Delsarte–Yudin and Cohn–Woo three-point bounds for 44 particles on the sphere S³ with the Gaussian core exp(−4r²)

N = 44 classical particles lie on the unit sphere in ℝ⁴, and r is the chord between two. The energy E sums exp(−4r²) over all 946 pairs, and E₀ is its minimum.

Bounds are rounded outwards (lower ones down, upper ones up). The percentages that pairs and triples leave or close come from the printed bounds.

With t = x·y = 1 − r²/2, a pair has f(t) = exp(8t − 8). The zonal polynomials of S³ are P₁ = t, P₂ = (4t² − 1)/3, P₃ = 2t³ − t, P₄ = (16t⁴ − 12t² + 1)/5, P₅ = (16t⁵ − 16t³ + 3t)/3, P₆ = (64t⁶ − 80t⁴ + 24t² − 1)/7, … By the addition theorem, each structure factor S_k = 1 + (1/22) Σ_pairs P_k(t) is a sum of squares. For h = Σ c_k P_k,
E = 968 c₀ − 22 h(1) + Σ_pairs (f − h) + 22 Σ_(k≥1) c_k S_k,
so E₀ ≥ 968 c₀ − 22 h(1) if h ≤ f and c₁, c₂, … ≥ 0.

Where should h touch f? The uniform moments are ⟨t^j⟩ = 0, 1/4, 0, 1/8, 0, 5/64, 0, 7/128, … If S₁ to S_m vanished, a particle's 43 partners would have Σ t^j = 44⟨t^j⟩ − 1 = −1, 10, −1, 9/2, −1, 39/16, −1, 45/32, … up to j = m. Rule m, the Gauss or Radau quadrature for these sums, puts w partners at each root t of a polynomial. As f's derivatives are nonnegative, its Hermite interpolant there is an h ≤ f. Each has c_k ≥ 0, and proves E₀ ≥ 22 Σ w f. The last column is the rule's own 1 + Σ w P_(m+1)(t), which no real configuration can make negative. All entries are calculated from the unrounded t and w.
m | polynomial | t (w) | f(t) | lower bound | S_(m+1)
1 | 43t + 1 | −0.023 (43) | 0.0002785 | 0.2 | −13
2 | (t + 1)(14t − 3) | −1 (8.41), 3/14 (34.59) | 1.125×10⁻⁷, 0.001863 | 1.4 | −14
3 | 13t² + t − 3 | −0.520 (20.82), 0.443 (22.18) | 5.220×10⁻⁶, 0.01165 | 5.68 | −6.8
4 | (t + 1)(18t² − 4t − 3) | −1 (2.89), −0.312 (23.08), 0.534 (17.03) | 1.125×10⁻⁷, 2.765×10⁻⁵, 0.02408 | 9.03 | −6.5
5 | 30t³ + 6t² − 13t − 1 | −0.731 (9.78), −0.075 (20.52), 0.606 (12.7) | 9.708×10⁻⁷, 0.0001837, 0.04274 | 12.02 | −2.9
6 | (t + 1)(96t³ − 6t² − 36t + 1) | −1 (1.18), −0.596 (12.32), 0.028 (18.38), 0.631 (11.12) | 1.125×10⁻⁷, 2.850×10⁻⁶, 0.0004187, 0.05215 | 12.932 | −1.1
7 | 56t⁴ + 40t³ − 27t² − 15t + 1 | −0.893 (2.94), −0.518 (12.09), 0.061 (17.22), 0.636 (10.75) | 2.642×10⁻⁷, 5.328×10⁻⁶, 0.0005451, 0.05443 | 13.083 | 3.8
At m = 8, the rule has a root outside (−1, 1). Rule 7 has S₉ = 4.5, S₁₀ = −2.3, S₁₁ = −0.38, S₁₂ = 1.6, S₁₃ = 0.61. Imposing S_k ≥ 0 up to k = 24 gives 13.136.

For an explicit h of degree 5, round the nodes to −0.7, −0.7, −0.1, −0.1, 0.6, 0.6 (doubled where h is tangent). Calculated unrounded and shown to 5 decimals (or to one digit where that would give 0), f's divided differences are
order 0: 1×10⁻⁶, 1×10⁻⁶, 0.00015, 0.00015, 0.04076, 0.04076
order 1: 0.00001, 0.00025, 0.00121, 0.05802, 0.3261
order 2: 0.0004, 0.00159, 0.08116, 0.38297
order 3: 0.00199, 0.0612, 0.43116
order 4: 0.04555, 0.28459
order 5: 0.18388
h = 1×10⁻⁶ + 0.00001(t + 0.7) + 0.0004(t + 0.7)² + 0.00199(t + 0.7)²(t + 0.1) + 0.04555(t + 0.7)²(t + 0.1)² + 0.18388(t + 0.7)²(t + 0.1)²(t − 0.6)
= −0.00002 − 0.00453t − 0.02655t² + 0.04177t³ + 0.22942t⁴ + 0.18388t⁵
= 0.02203 + 0.07382 P₁ + 0.10914 P₂ + 0.11282 P₃ + 0.07169 P₄ + 0.03448 P₅.
Here f − h = (t + 0.7)²(t + 0.1)²(t − 0.6)² f⁽⁶⁾(ξ)/720 ≥ 0, h(1) = 0.42398 and E₀ ≥ 11.9.

Could real particles follow rule 7? Call its shells A, B, C, D. The polynomials ℓ_a = Σ ℓ_ak P_k that are 1 on shell a and 0 on the others are 0.0452 − 0.3245 P₁ + 0.2451 P₂ − 0.9127 P₃, 0.3335 − 0.3346 P₁ + 0.5878 P₂ + 1.9947 P₃, 0.3165 − 0.2043 P₁ − 1.8301 P₂ − 1.5744 P₃, 0.3048 + 0.8634 P₁ + 0.9972 P₂ + 0.4923 P₃. Sums of their products would be uniform averages, so a pair in shell c, at t, would carry 44 Σ ℓ_ak ℓ_bk P_k(t)/n_k − ℓ_a(1)δ_bc − ℓ_b(1)δ_ac triangles with the other sides a and b, where n_k = 1, 4, 9, 16 counts harmonics. The table uses the unrounded t and ℓ, and takes each triangle on one of its sides.
ab on c | Gram determinant | count
AA on A | −2.82 | −0.056
AB on A | −1.691 | 0.195
AC on A | −0.503 | −0.435
AD on A | 0.015 | 2.232
BB on A | −0.813 | −0.797
BC on A | −0.014 | 4.728
BD on A | 0.118 | 7.968
CC on A | 0.188 | 12.333
CD on A | −0.275 | 0.593
DD on A | −1.33 | −0.041
BB on B | −0.082 | 1.762
BC on B | 0.493 | 5.347
BD on B | 0.4 | 4.178
CC on B | 0.721 | 6.203
CD on B | 0.284 | 4.522
DD on B | −0.497 | 0.118
CC on C | 0.989 | 5.232
CD on C | 0.593 | 4.528
DD on C | 0.236 | 2.948
DD on D | 0.301 | 4.91
The count is negative for AA on A, AC on A, BB on A and DD on A. The count is positive, although a negative determinant forbids the triangle, for AB on A, BC on A, CD on A, BB on B and DD on B.

For three distinct particles x, y, z let u = x·y, v = x·z, p = y·z − uv and q = (1 − u²)(1 − v²). The zonal polynomials of the azimuths about x become Q₀ = 1, Q₁ = p, Q₂ = (3p² − q)/2, Q₃ = (5p³ − 3pq)/2, Q₄ = (35p⁴ − 30p²q + 3q²)/8, Q₅ = (63p⁵ − 70p³q + 15pq²)/8, … Averaged over triples, M_k[i, j] = 42⟨u^i v^j Q_k⟩ + ⟨u^(i+j) (1 − u²)^k⟩ is positive semidefinite, by the same addition theorem, and the Gram determinant requires q ≥ p². A semidefinite program adds this up to total degree D, and interval arithmetic verifies its bound.
D | moments | nearest shells t (w) with w > 0.06, uncertified | lower bound | seconds
14 | 146 | …, −0.61 (8.6), −0.46 (2.4), −0.14 (7.2), 0.12 (12.4), 0.64 (10.5) | 13.139 | 2.7
16 | 203 | …, −0.23 (0.4), −0.11 (7.7), 0.13 (11.1), 0.53 (0.6), 0.64 (10) | 13.163 | 6.9

The best of 1000 numerical descents has, numerically, 6 kinds of site (12 + 12 + 6 + 6 + 4 + 4), with t from −1 to 0.709. Its verified energy gives 13.163 ≤ E₀ ≤ 13.322. Pairs alone leave 1.4% of the upper bound. Triples close 1.6% of that at D = 14 and 14.5% at D = 16, leaving 1.2%.

At D = 16 the gain over pairs (uncertified) falls to 24% without M₁, 47% without M₂ and 57% without M₃. It stays above 95% without any one of q ≥ p², M₀, M₄ and M₅. These tests don't cover the other constraints. S₁ to S₁₀ are 0, 0.00043, 0, 0.00043, 0, 0.00036, 0.0097, 4.8, 1.7, 0.13 in the relaxed optimum (where 0 means under 10⁻⁴) and 0, 0.0012, 0, 0.0035, 0, 0.080, 0, 5.3, 0, 1.3 in the trial. On the trial, the certificate's slack comes from penalized triangles (59%), M₂ (16%), M₃ (11%) and smaller terms (14%).